Stability against breakup of charges (−1, −1, −1, −1, +4) of masses (3, 3, 3, 3, 1) in a plane

Five point charges move in a continuous plane, with H = Σ pᵢ²/2mᵢ + Σᵢ<ⱼ qᵢqⱼ/rᵢⱼ and ħ = 1. Particles 1 to 5 have charges −1, −1, −1, −1, +4 and masses 3, 3, 3, 3, 1. E is the bottom of the spectrum, at zero total momentum. No exclusion principle is imposed, as if identical particles were bosons or all had different internal states. Labels such as 15 name groups of particles. Is there a bound state, and by how much?

All bounds are rounded outwards (lower ones down, upper ones up). Percentages come from the printed numbers and, except the first trial function's, are rounded down.

By the HVZ theorem the continuum starts at the lowest breakup into two fragments. A trial energy proves binding only against lower bounds on those. A fragment with no attraction counts as 0, and a pair with attraction −g/r and ν = 1/mᵢ + 1/mⱼ has −2g²/ν. Triples are bounded below by a verified local energy (Barta) or by their pairs, and quadruples by a splitting into triples. Upper bounds come from Gaussians or from their own breakups. Rounded outwards:
15, 25, 35, 45: g = 4, ν = 4/3, energy −24
125, 135, 145, 235, 245, 345: [−45.716, −45.541], at least 89% below its pair 15
1235, 1245, 1345, 2345: [−63.904, −61.068]

The breakups, up to symmetry, are:
fragments | their charges | energy
1235 + 4 | +1, −1 | [−63.904, −61.068]
125 + 34 | +2, −2 | [−45.716, −45.541]
123 + 45 | −3, +3 | −24
1234 + 5 | −4, +4 | 0
The lowest is 1235 + 4. If the lowest breakup has oppositely charged fragments, their 1/r tail binds them. Here every breakup is of that type. So the system is bound whatever a trial function gives.

A first trial function is exp(−Σ aᵢⱼrᵢⱼ²), with a₁₅ = a₂₅ = a₃₅ = a₄₅ = 7.6 and the rest zero. Its kinetic energy is Σaν ≈ (4 × 7.6 × 4/3) ≈ 40.5. Each ⟨1/r⟩ is √(2π/Ω), where Ω is the pair's resistance in a network of conductances aᵢⱼ: Ω₁₂ = Ω₁₃ = Ω₁₄ = Ω₂₃ = Ω₂₄ = Ω₃₄ = 0.2632, Ω₁₅ = Ω₂₅ = Ω₃₅ = Ω₄₅ = 0.1316. The potential energy is 6 × 4.886 − 16 × 6.910 ≈ −81.2. The total, about −40.7, is 36% short of −63.904.

Sums of such Gaussians, symmetrized and with every aᵢⱼ locally optimized as a random search adds terms, under a growing cap on their widths, give in ball arithmetic the upper bounds U. Margins are relative, and rounded down.
Gaussians | U | margin below −63.904 | below −61.068 (no proof) | seconds
1 | −61.6 | −3.61% | 0.871% | 0.03
4 | −69.5 | 8.75% | 13.8% | 0.1
12 | −70.2 | 9.85% | 14.9% | 0.8
35 | −70.265 | 9.95% | 15.0% | 2.8
100 | −70.271 | 9.96% | 15.0% | 13
300 | −70.271 | 9.96% | 15.0% | 69

U first passes −63.904 with four Gaussians. The system is bound, by at least 6.36. A separate splitting of H into triples gives E ≥ −78.37, so the binding energy is at most 17.4.

In the last trial state (⟨1/r⟩ is rounded so as to raise the energy, and ⟨r⟩ is uncertified):
pairs | qᵢqⱼ | ⟨1/r⟩ | ⟨r⟩ | ⟨r⟩ of the pair alone
12, 13, 14, 23, 24, 34 | +1 | 7.4002 | 0.222 | –
15, 25, 35, 45 | −4 | 11.559 | 0.172 | 0.167